A local energy with a node for a quadratic-plus-quartic potential in three dimensions

(a) A particle in three dimensions has H = −∇² + V with V = 4r⁴ − r² (ħ²/2m = 1). E₀ < E₁ < … are its levels with angular momentum ℓ = 1. Bound the excited level E₁.
(b) As in (a), with ℓ = 2.
(c) As in (a), with ℓ = 3.

Bounds are rounded outwards (lower ones down, upper ones up). Gaps and percentages come from the rounded numbers as printed.

(a) Writing ψ = rYf(r), with Y a spherical harmonic, makes f a radial function in 5 dimensions, with ∇²f = f″ + 4f′/r and weight r⁴.

Let ξ = P exp(−∫W dr) have one node. States that vanish at ξ's node form a subspace of codimension one, on which Barta's argument works on each side, so E₁ ≥ inf U with U = Hξ/ξ = V + div W − W² + (2WP′ − ∇²P)/P and div W = W′ + 4W/r. W is chosen to cancel the pole, and primes mean d/dr.

Take P = r² − 3/4 and W = 10r/3. Then
  2WP′ − ∇²P = 40r²/3 − 10 = (40/3)(r² − 3/4)
  V + div W − W² = 4r⁴ − 109r²/9 + 50/3
  U = 4r⁴ − 109r²/9 + 30
  U − 104/5 = 4r⁴ − 109r²/9 + 46/5 = 4(r² − 109/72)² + 211/6480 ≥ 0
so E₁ ≥ 104/5 = 20.8.

Upper bound. The eigenvalues of H on any two-dimensional subspace, its Ritz values, lie above E₀ and E₁ in turn. Take φ = √r·e^(−2r²) and the orthogonal χ = (r² − 3/4)φ. Matrix elements are taken as (g, Hh) = ∫(g′h′ + Vgh). Averaging over the normalized φ², ⟨rⁿ⁺²⟩/⟨rⁿ⟩ = (n + 6)/8, so ⟨1/r²⟩ = 2, ⟨r²⟩ = 3/4, ⟨r⁴⟩ = 3/4, ⟨r⁶⟩ = 15/16 and ⟨r⁸⟩ = 45/32. Then
  (φ, Hφ) = ⟨4r⁴ + 15r² − 4 + 1/(4r²)⟩ = 3 + 45/4 − 4 + 1/2 = 43/4
  (φ, Hχ) = ⟨4r⁶ + 12r⁴ − 93r²/4 + 17/4 − 3/(16r²)⟩ = 15/4 + 9 − 279/16 + 17/4 − 3/8 = −13/16
  (χ, Hχ) = ⟨4r⁸ + 9r⁶ − 161r⁴/4 + 523r²/16 − 33/8 + 9/(64r²)⟩ = 45/8 + 135/16 − 483/16 + 1569/64 − 33/8 + 9/32 = 291/64
  ‖χ‖² = ⟨r⁴ − 3r²/2 + 9/16⟩ = 3/4 − 9/8 + 9/16 = 3/16
The Ritz values solve (E − 43/4)(E − 97/4) = 169/48, so E₀ ≤ 35/2 − √((27/4)² + 169/48) = 35/2 − √1767/6 < 10.50 and E₁ ≤ 35/2 + √((27/4)² + 169/48) = 35/2 + √1767/6 < 24.51.

So 20.80 ≤ E₁ ≤ 24.51, a gap of 27% of the spacing E₁ − E₀ (13.8). Numerically (uncertified) E₁ ≈ 24.253. On the same scale the lower bound misses it by 25%, and the upper by 1.9%.

(b) Writing ψ = r²Yf(r), with Y a spherical harmonic, makes f a radial function in 7 dimensions, with ∇²f = f″ + 6f′/r and weight r⁶.

States that vanish at ξ's node form a subspace of codimension one, on which Barta's argument works on each side, so E₁ ≥ inf U with U = Hξ/ξ = V + div W − W² + (2WP′ − ∇²P)/P and div W = W′ + 6W/r.

Take P = r² − 1 and W = 7r/2. Then
  2WP′ − ∇²P = 14r² − 14 = 14(r² − 1)
  V + div W − W² = 4r⁴ − 53r²/4 + 49/2
  U = 4r⁴ − 53r²/4 + 77/2
  U − 55/2 = 4r⁴ − 53r²/4 + 11 = 4(r² − 53/32)² + 7/256 ≥ 0
so E₁ ≥ 55/2 = 27.5.

Upper bound. Take φ = √r·e^(−2r²) and the orthogonal χ = (r² − 1)φ. Averaging over the normalized φ², ⟨rⁿ⁺²⟩/⟨rⁿ⟩ = (n + 8)/8, so ⟨1/r²⟩ = 4/3, ⟨r²⟩ = 1, ⟨r⁴⟩ = 5/4, ⟨r⁶⟩ = 15/8 and ⟨r⁸⟩ = 105/32. Then
  (φ, Hφ) = ⟨4r⁴ + 15r² − 4 + 1/(4r²)⟩ = 5 + 15 − 4 + 1/3 = 49/3
  (φ, Hχ) = ⟨4r⁶ + 11r⁴ − 27r² + 21/4 − 1/(4r²)⟩ = 15/2 + 55/4 − 27 + 21/4 − 1/3 = −5/6
  (χ, Hχ) = ⟨4r⁸ + 7r⁶ − 46r⁴ + 181r²/4 − 13/2 + 1/(4r²)⟩ = 105/8 + 105/8 − 115/2 + 181/4 − 13/2 + 1/3 = 47/6
  ‖χ‖² = ⟨r⁴ − 2r² + 1⟩ = 5/4 − 2 + 1 = 1/4
The Ritz values solve (E − 49/3)(E − 94/3) = 25/9, so E₀ ≤ 143/6 − √((15/2)² + 25/9) = 143/6 − 5√85/6 < 16.16 and E₁ ≤ 143/6 + √((15/2)² + 25/9) = 143/6 + 5√85/6 < 31.52.

So 27.50 ≤ E₁ ≤ 31.52, a gap of 26% of the spacing E₁ − E₀ (15.3). Numerically (uncertified) E₁ ≈ 31.376. On the same scale the lower bound misses it by 25%, and the upper by 0.94%.

(c) Writing ψ = r³Yf(r), with Y a spherical harmonic, makes f a radial function in 9 dimensions, with ∇²f = f″ + 8f′/r and weight r⁸.

States that vanish at ξ's node form a subspace of codimension one, on which Barta's argument works on each side, so E₁ ≥ inf U with U = Hξ/ξ = V + div W − W² + (2WP′ − ∇²P)/P and div W = W′ + 8W/r.

Take P = r² − 4/3 and W = 27r/8. Then
  2WP′ − ∇²P = 27r²/2 − 18 = (27/2)(r² − 4/3)
  V + div W − W² = 4r⁴ − 793r²/64 + 243/8
  U = 4r⁴ − 793r²/64 + 351/8
  U − 856/25 = 4r⁴ − 793r²/64 + 1927/200 = 4(r² − 31/20)² + 3r²/320 + 1/40 ≥ 0
so E₁ ≥ 856/25 = 34.24.

Upper bound. Take φ = r e^(−9r²/4) and the orthogonal χ = (r² − 11/9)φ. Averaging over the normalized φ², ⟨rⁿ⁺²⟩/⟨rⁿ⟩ = (n + 11)/9, so ⟨1/r²⟩ = 1, ⟨r²⟩ = 11/9, ⟨r⁴⟩ = 143/81, ⟨r⁶⟩ = 715/243 and ⟨r⁸⟩ = 12155/2187. Then
  (φ, Hφ) = ⟨4r⁴ + 77r²/4 − 9 + 1/r²⟩ = 572/81 + 847/36 − 9 + 1 = 7319/324
  (φ, Hχ) = ⟨4r⁶ + 517r⁴/36 − 1495r²/36 + 14 − 11/(9r²)⟩ = 2860/243 + 73931/2916 − 16445/324 + 14 − 11/9 = −1247/1458
  (χ, Hχ) = ⟨4r⁸ + 341r⁶/36 − 11029r⁴/162 + 26489r²/324 − 187/9 + 121/(81r²)⟩ = 48620/2187 + 243815/8748 − 1577147/13122 + 291379/2916 − 187/9 + 121/81 = 138457/13122
  ‖χ‖² = ⟨r⁴ − 22r²/9 + 121/81⟩ = 143/81 − 242/81 + 121/81 = 22/81
The Ritz values solve (E − 7319/324)(E − 12587/324) = 1555009/577368, so E₀ ≤ 9953/324 − √((439/54)² + 1555009/577368) < 22.43 and E₁ ≤ 9953/324 + √((439/54)² + 1555009/577368) < 39.02.

So 34.24 ≤ E₁ ≤ 39.02, a gap of 29% of the spacing E₁ − E₀ (16.5). Numerically (uncertified) E₁ ≈ 38.853. On the same scale the lower bound misses it by 28%, and the upper by 1.0%.